Bounds from concavity in the Hubbard model on the zigzag ladder at n = 1

Spin-½ electrons move on an infinite one-dimensional lattice. The bonds are of two types:
  α (first neighbours): j–(j+1), with t = 1
  β (second neighbours): j–(j+2), with t = 0.8
Each site has four bonds.

  H = −Σ_bonds t T_ij + Σ_sites U d_i,

with T_ij = Σ_σ (c†_iσ c_jσ + h.c.), n_i = n_i↑ + n_i↓ and d_i = n_i↑ n_i↓. Here U = 4. There is n = 1 electron per site, and e is the ground-state energy per site. Let x = 0.8 be the hopping on the β bonds. What do energy bounds at other values of x prove about w = ⟨∂H/∂x⟩ per site, in any ground state at x = 0.8?

Bounds on e and w are rounded outwards (lower ones down, upper ones up). Gaps come from the printed numbers.

Here w = −⟨T_ij on β bonds⟩, averaged over equivalent terms. The ground state at x = 0.8 is a trial state at any other x, so e(x) ≤ e(0.8) + (x − 0.8)w. A lower bound at a larger x therefore limits w from below, and one at a smaller x from above.

Lower bounds come from Anderson's argument. In a symmetry-averaged state equivalent terms have equal means, so one cell of H − μ Σ n_i has the same mean as any cluster operator h with the same total coefficient for each type of term. That mean is at least the lowest level of h over all particle numbers. The coefficients are optimized on the sites 0 1 2 3, and then on 0 1 2 3 4 5 6 7, there with T_ij and S_i·S_j allowed on further pairs (S_i the spin at i), in 10 s a point. Upper bounds are from matrix-product states of bond dimension up to 56. The gap between the two is given relative to the energy that the upper bound gains over uncorrelated sites, filled at random so as to minimize just the on-site terms. These have energy 0.

At x = 0.8, with sites numbered from 1 as listed, the coefficients on four sites, at μ = 2.75, round to
  h = −0.71(T_12 + T_34)/2 − 0.29 T_23 − 0.8(T_13 + T_24)/2 + 1.03(d_1 + d_4)/2 + 2.97(d_2 + d_3)/2 − 0.9(n_1 + n_4)/2 − 1.85(n_2 + n_3)/2.
With 0, 1, 2, … electrons the lowest levels are about 0.00, −1.68, −3.09, −3.48, −3.759, −3.757, −3.29, −2.43, −1.50. The proved minimum gives e ≥ −3.7594 + 2.75 ≥ −1.010.

At x = 1.6, the coefficients on four sites, at μ = 2.5, round to
  h = −0.95(T_12 + T_34)/2 − 0.05 T_23 − 1.6(T_13 + T_24)/2 + 1.92(d_1 + d_4)/2 + 2.08(d_2 + d_3)/2 − 1.19(n_1 + n_4)/2 − 1.31(n_2 + n_3)/2.
The levels are about 0.00, −1.93, −3.65, −4.35, −4.872, −4.55, −4.06, −2.63, −1.00. The proved minimum gives e ≥ −4.8719 + 2.5 ≥ −2.372.

The table's other lower bounds, including all those on 8 sites, come from separate certificates that are not shown. Unless stated otherwise, what follows uses the better lower bound in each row.
x | lower bound, 4 sites | lower bound, 8 sites | upper bound | gap
0 | −0.681 | −0.592 | – | –
0.2 | −0.681 | −0.593 | – | –
0.4 | −0.682 | −0.596 | −0.577 | 3.3%
0.6 | −0.738 | −0.605 | – | –
0.8 | −1.010 | −0.725 | −0.638 | 14%
1.2 | −1.650 | −1.085 | – | –
1.6 | −2.372 | −1.524 | −1.355 | 12%
2.4 | −3.909 | −2.533 | – | –
3.2 | −5.480 | −3.616 | – | –

The chords from x = 0.8 are:
  to 0: w ≤ (−0.638 + 0.592)/0.8 ≤ −0.057
  to 0.2: w ≤ (−0.638 + 0.593)/0.6 ≤ −0.075
  to 0.4: w ≤ (−0.638 + 0.596)/0.4 ≤ −0.105
  to 0.6: w ≤ (−0.638 + 0.605)/0.2 ≤ −0.165
  to 1.2: w ≥ (−1.085 + 0.638)/0.4 ≥ −1.118
  to 1.6: w ≥ (−1.524 + 0.638)/0.8 ≥ −1.108
  to 2.4: w ≥ (−2.533 + 0.638)/1.6 ≥ −1.185
  to 3.2: w ≥ (−3.616 + 0.638)/2.4 ≥ −1.241
So −1.108 ≤ w ≤ −0.165, from x = 1.6 and 0.6. The trial state has −0.583 (uncertified). With four sites the range is −2.018 to 0.054. The short chord to 1.2 is not the best, and over so small a step the gap 0.087 amounts to 0.22 in w.

At x = 0.4 the best chords go to 0.6 and 0: w ≥ (−0.605 + 0.577)/0.2 ≥ −0.140 and w ≤ (−0.577 + 0.592)/0.4 ≤ 0.038, against −0.020 in the trial state.
At x = 1.6 the best chords go to 3.2 and 0.8: w ≥ (−3.616 + 1.355)/1.6 ≥ −1.414 and w ≤ (−1.355 + 0.725)/0.8 ≤ −0.787, against −1.050 in the trial state.
Thus w falls by at least 0.647 from x = 0.4 to 1.6. Concavity also fills in the table: e(1) is at least the average of −0.725 and −1.085, so at least −0.905, and at most −0.638 + 0.2 × (−0.165) ≤ −0.671.